Ground state of a quantum graph with four independent loops and one Dirichlet end

The wires are AC, AF, EO of length 1; AB, BC, BD, BF, CE, DE, DF of length 2. On each, the Hamiltonian is −d²/dx². At an end marked O, ψ = 0. At the vertices A to F, ψ is continuous and its outgoing slopes add up to zero. Bound the lowest level λ₁.

Bounds are rounded outwards (lower ones down, upper ones up), and the tabulated energies are rounded up. Gaps come from the printed bounds.

The total length is 17, and cutting EO would isolate a part from O, so rearrangement onto an interval with one free end gives λ₁ ≥ π²/1156 ≥ 0.00853.

The torsion function w solves −w″ = 1. Its vertex values, named after the vertices, obey Σ(own − neighbour's)/ℓ = Σℓ/2, summed over a vertex's wires, of lengths ℓ:

5A − B − 2C − 2F = 4
−A + 4B − C − D − F = 8
−2A − B + 4C − E = 5
−B + 3D − E − F = 6
−C − D + 4E = 5
−2A − B − D + 4F = 5

So (A, B, C, D, E, F) = (10547, 10735, 9645, 9509, 5181, 10727)/314.

wire | ℓ | w, with x from the first end | maximum | ∫w | ∫w²
AB | 2 | 10547/314 + 204x/157 − x²/2 | 34.43 at x = 204/157 | 68.44 | 2342.4
AC | 1 | 10547/314 − 745x/314 − x²/2 | 33.59 at A | 32.24 | 1039.9
AF | 1 | 10547/314 + 337x/314 − x²/2 | 34.16 at F | 33.96 | 1153.3
BC | 2 | 10735/314 − 231x/314 − x²/2 | 34.19 at B | 65.57 | 2151.8
BD | 2 | 10735/314 − 299x/314 − x²/2 | 34.19 at B | 65.14 | 2124.1
BF | 2 | 10735/314 + 155x/157 − x²/2 | 34.68 at x = 155/157 | 69.02 | 2381.7
CE | 2 | 9645/314 − 959x/157 − x²/2 | 30.72 at C | 47.88 | 1180.1
DE | 2 | 9509/314 − 925x/157 − x²/2 | 30.28 at D | 47.45 | 1157.5
DF | 2 | 9509/314 + 923x/314 − x²/2 | 34.16 at F | 65.11 | 2122.4
EO | 1 | 33/2 − 16x − x²/2 | 33/2 at E | 25/3 | 92.1

For a positive function, the least value of −w″/w is a lower bound (Barta), so λ₁ ≥ 1/max w ≥ 0.02883. As a trial state, w gives λ₁ ≤ ∫w/∫w² ≈ 503.1/15745, at most 0.03196.

A bound on λ₂ comes from the trace of the Green function. Between vertices it is the inverse R of the conductance matrix, and 157R has the lower triangle

A: 415
B: 353 413
C: 335 319 365
D: 293 309 263 365
E: 157 157 157 157 157
F: 369 357 313 315 157 431

Setting ψ = 0 at all vertices lowers no level, and reduces Σ1/λₙ by T = Σℓ(Rᵤᵤ + Rᵤᵥ + Rᵥᵥ)/3 = (2362 + 1115 + 1215 + 2194 + 2174 + 2402 + 1358 + 1358 + 2222 + 157)/471 = 5519/157. It leaves the lowest levels π²/4 and π²/4. So 1/λ₁ ≤ T + 4/π², or λ₁ ≥ 0.02812, and 1/λ₂ ≤ T + 8/π² − 1/0.03196, or λ₂ ≥ 0.213.

With more digits, the energy of w is 503.144/15745.2 ≈ 0.0319554, and its variance is 17/15745.2 − 0.0319554² ≈ 5.85×10⁻⁵. Temple's bound is 0.0319554 − 5.85×10⁻⁵/(0.213 − 0.0319554), so λ₁ ≥ 0.03163, above Barta's 0.02883. Each further step solves −v″ = w and replaces w by v. The table gives its energy and variance, and Temple's bound both with λ₂ ≥ 0.213 and with λ₂ ≥ 0.585, which an exact count of levels proves.

step | upper | variance | lower, with 0.213 | with 0.585 | smaller gap/upper | time so far
1 | 0.0319554 | 5.85×10⁻⁵ | 0.03163 | 0.03184 | 0.36% | <1 ms
2 | 0.031902677 | 7.2×10⁻⁸ | 0.03190227 | 0.03190254 | 0.00043% | 2 ms
3 | 0.0319025638 | 1.7×10⁻¹⁰ | 0.0319025628 | 0.0319025634 | 1.3×10⁻⁶% | 3 ms